Bound states of a network with two attractive vertices and four leads

The wires are AB, AD, BC, BD, CE, EF of length 1. Half-infinite leads start at B, D, E and F. A continuous ψ has the energy ∫ψ′² + Σαψ(vertex)², with α = −1 at A and F; α = 0 at B and D; α = 2 at C and E. Count the levels λ = −κ² below the continuum, and bound them.

Bounds on λ and κ are rounded outwards (lower ones down, upper ones up), and for the supersolution κ coth κℓ is rounded down and κ/sinh κℓ up. Percentages and factors come from the printed bounds, and are rounded up.

For given vertex values, named after the vertices, the least energy is approached with ψ linear on the wires and nearly constant on the leads:

A² + 3B² + 4C² + 2D² + 4E² − 2AB − 2AD − 2BC − 2BD − 2CE − 2EF
= (A − B − D)² + (D − 2B)² − 2(B + C/2)² + (9/2)(C − 2E/9)² + (34/9)(E − 9F/34)² − (9/34)F².

With two negative squares, there are exactly two negative levels.

Cutting every wire at its midpoint lowers all levels, and forcing ψ = 0 at a vertex's neighbours raises the lowest. Either way, each attractive vertex is left at the centre of a star, whose κ solves one equation.

vertex | cut star | pinned star
A | κ[2 tanh(κ/2)] = 1, κ ≤ 1.044 | unbound: Σ1/ℓ = 2 ≥ 1
F | κ[1 + tanh(κ/2)] = 1, κ ≤ 0.739 | unbound: Σ1/ℓ = 1 ≥ 1

So λ₁ ≥ −1.09. No pinned star binds, though the network does.

For given vertex values, the least energy plus κ²∫ψ² is a quadratic form. Its matrix Q has the diagonal α + κ×(leads) + Σκ coth κℓ and the off-diagonals −κ/sinh κℓ. At κ = 0.35, (κ coth κℓ, κ/sinh κℓ) is (1.040, 0.980) for ℓ = 1. Rounded down and applied to (101, 50, 14, 61, 8, 21), Q gives

A: 1.080×101 − 0.980×(50 + 61) = 0.3
B: 3.470×50 − 0.980×(101 + 14 + 61) = 1.02
C: 4.080×14 − 0.980×(50 + 8) = 0.28
D: 2.430×61 − 0.980×(101 + 50) = 0.25
E: 4.430×8 − 0.980×(14 + 21) = 1.14
F: 0.390×21 − 0.980×8 = 0.35

Such a positive vector with no negative row (a supersolution) makes Q positive semidefinite, so λ₁ ≥ −0.1225. In general Q has one negative pivot for each level below −κ². Take the pivots from A to F.

At κ = 0.343 they are 1.08, 2.57, 3.70, 0.024, 2.68, 0.022, and at 0.342 the negative one is F's −0.035, so −0.11765 ≤ λ₁ ≤ −0.11696.
At κ = 0.224 they are 1.03, 2.32, 3.61, −0.511, 4.09, 1.5×10⁻⁵, and at 0.223 the negative ones are D's −0.52 and F's −0.0013, so −0.05018 ≤ λ₂ ≤ −0.04972.

Against those upper bounds, κ² of the deepest cut stars overstates the binding energies by at most a factor of 9.4 and a factor of 11, and the supersolution, with κ set just above the numerical ground state's, overstates the first by at most 4.8%.

With R the inverse of the zero-energy form's matrix, changing one α by −1/Rᵥᵥ makes that form singular, and a level passes through zero.

vertex | α | Rᵥᵥ | the count becomes
A | −1 | −2 | 1 for α ≥ −1/2
B | 0 | −4/9 | 1 for α ≥ 9/4
C | 2 | 2/9 | 3 for α < −5/2
D | 0 | −7/9 | 1 for α ≥ 9/7 ≈ 1.29
E | 2 | 0 | 2 for every α
F | −1 | −34/9 | 1 for α ≥ −25/34 ≈ −0.735